Effective mass along ∇x from the ground state's density, in a body-centred cubic lattice with space group Im3̄

In the infinite continuum, H = −∇² + (∇²√ρ)/√ρ has ground state √ρ, where

ρ = 1 + 0.1 C₁
C₁ = cos(3x + y) + cos(3x − y) + cyclic

For small k along ∇x the lowest band is φ|k|². Bound φ = m/m*, which is also a mean-field condensate's superfluid fraction at this density. “+ cyclic” adds the two images, under x → y → z → x, of all the terms before it in its sum.

Bounds are rounded outwards (lower ones down, upper ones up). Percentages come from the printed numbers.

For periodic u, the state √ρ exp(iκ(x + u)) has energy κ²J, where J = ⟨ρ|∇(x + u)|²⟩ is a mean over the cell. The best u is exact to order κ², so φ = min J. Subdivision and a term-by-term estimate prove 0.49 ≤ ρ ≤ 1.6, so φ ≥ 0.49. By Cauchy–Schwarz, any conserved current also gives a lower bound. A uniform one gives φ ≥ 1/⟨1/ρ⟩ ≥ 0.96, and straight streamlines (Leggett) the mean of each line's harmonic mean, φ ≥ 0.97. At fixed x, ρ averages to 1, so no u(x) improves on φ ≤ 1.

Any u has a residual r = ∇·ρ∇(x + u), and correcting it would lower J by exactly ⟨r (−∇·ρ∇)⁻¹ r⟩. Replacing ρ there by its extremes puts the minimum between J − R/0.49 and J − R/1.6, where R = ⟨r (−∇²)⁻¹ r⟩. These twelve waves are needed, with −∇²f = tf:

wave | t | mean square
f₁ = sin 3x cos y | 10 | 1/4
f₂ = sin x cos 3z | 10 | 1/4
f₃ = sin 2x | 4 | 1/2
f₄ = sin 3x cos 2y cos z | 14 | 1/8
f₅ = sin 2x cos y cos 3z | 14 | 1/8
f₆ = sin x cos 3y cos 2z | 14 | 1/8
f₇ = sin 4x cos y cos 3z | 26 | 1/8
f₈ = sin 3x cos 4y cos z | 26 | 1/8
f₉ = sin x cos 3y cos 4z | 26 | 1/8
f₁₀ = sin 6x | 36 | 1/2
f₁₁ = sin 6x cos 2y | 40 | 1/4
f₁₂ = sin 2x cos 6z | 40 | 1/4

∇x·∇C₁ = −6 f₁ − 2 f₂. So u = 0 has r = −0.6 f₁ − 0.2 f₂ and R = 0.6²×(1/4)/10 + 0.2²×(1/4)/10 ≈ 0.01000, giving 0.979 ≤ φ ≤ 0.994. Next vary u in f₁ and f₂.

−∇·(C₁∇f₁) = 7 f₄ + 7 f₅ + 13 f₇ + 13 f₈ + 9 f₁₀ + 10 f₁₁
−∇·(C₁∇f₂) = f₃ − 7 f₅ + 7 f₆ + 13 f₇ + 13 f₉ + 10 f₁₂

With coefficients c₁ and c₂, J = 1 + 0.3 c₁ + 0.1 c₂ + 2.5 c₁² + 2.5 c₂². Near its minimum, u = −0.06 f₁ − 0.02 f₂ has J ≈ 0.990000 and
r = 0.002 f₃ + 0.042 f₄ + 0.028 f₅ + 0.014 f₆ + 0.104 f₇ + 0.078 f₈ + 0.026 f₉ + 0.054 f₁₀ + 0.06 f₁₁ + 0.02 f₁₂.
Then R ≈ 0.000175 (its largest parts being 30% from f₇, 23% from f₁₀ and 17% from f₈), so 0.98964 ≤ φ ≤ 0.98990. The best u has the symmetry of ∇x·∇ρ, and all such waves up to a cutoff give:

symmetrized waves in u | J ≤ | φ ≥ | φ ≤ | width/(1 − φ) | time
12 with t ≤ 10 | 0.99000 | 0.98964 | 0.98990 | 2.6% | 1 ms
29 with t ≤ 20 | 0.98998 | 0.98966 | 0.98989 | 2.3% | 5 ms
64 with t ≤ 36 | 0.989846 | 0.989785 | 0.989828 | 0.42% | 2 ms
143 with t ≤ 62 | 0.9898152 | 0.9898135 | 0.9898147 | 0.012% | 7 ms
332 with t ≤ 110 | 0.98981433 | 0.98981428 | 0.98981432 | 0.00039% | 16 ms

So 1.01029049 ≤ m*/m ≤ 1.01029054. Second order in ρ − 1 gives 1 − 0.01000, which is provably too high, by about 1.8% of 1 − φ.

Changing the modulation gives:

ρ | second order | certified φ
1 + 0.05 C₁ | 0.9975 | [0.9974, 0.9975]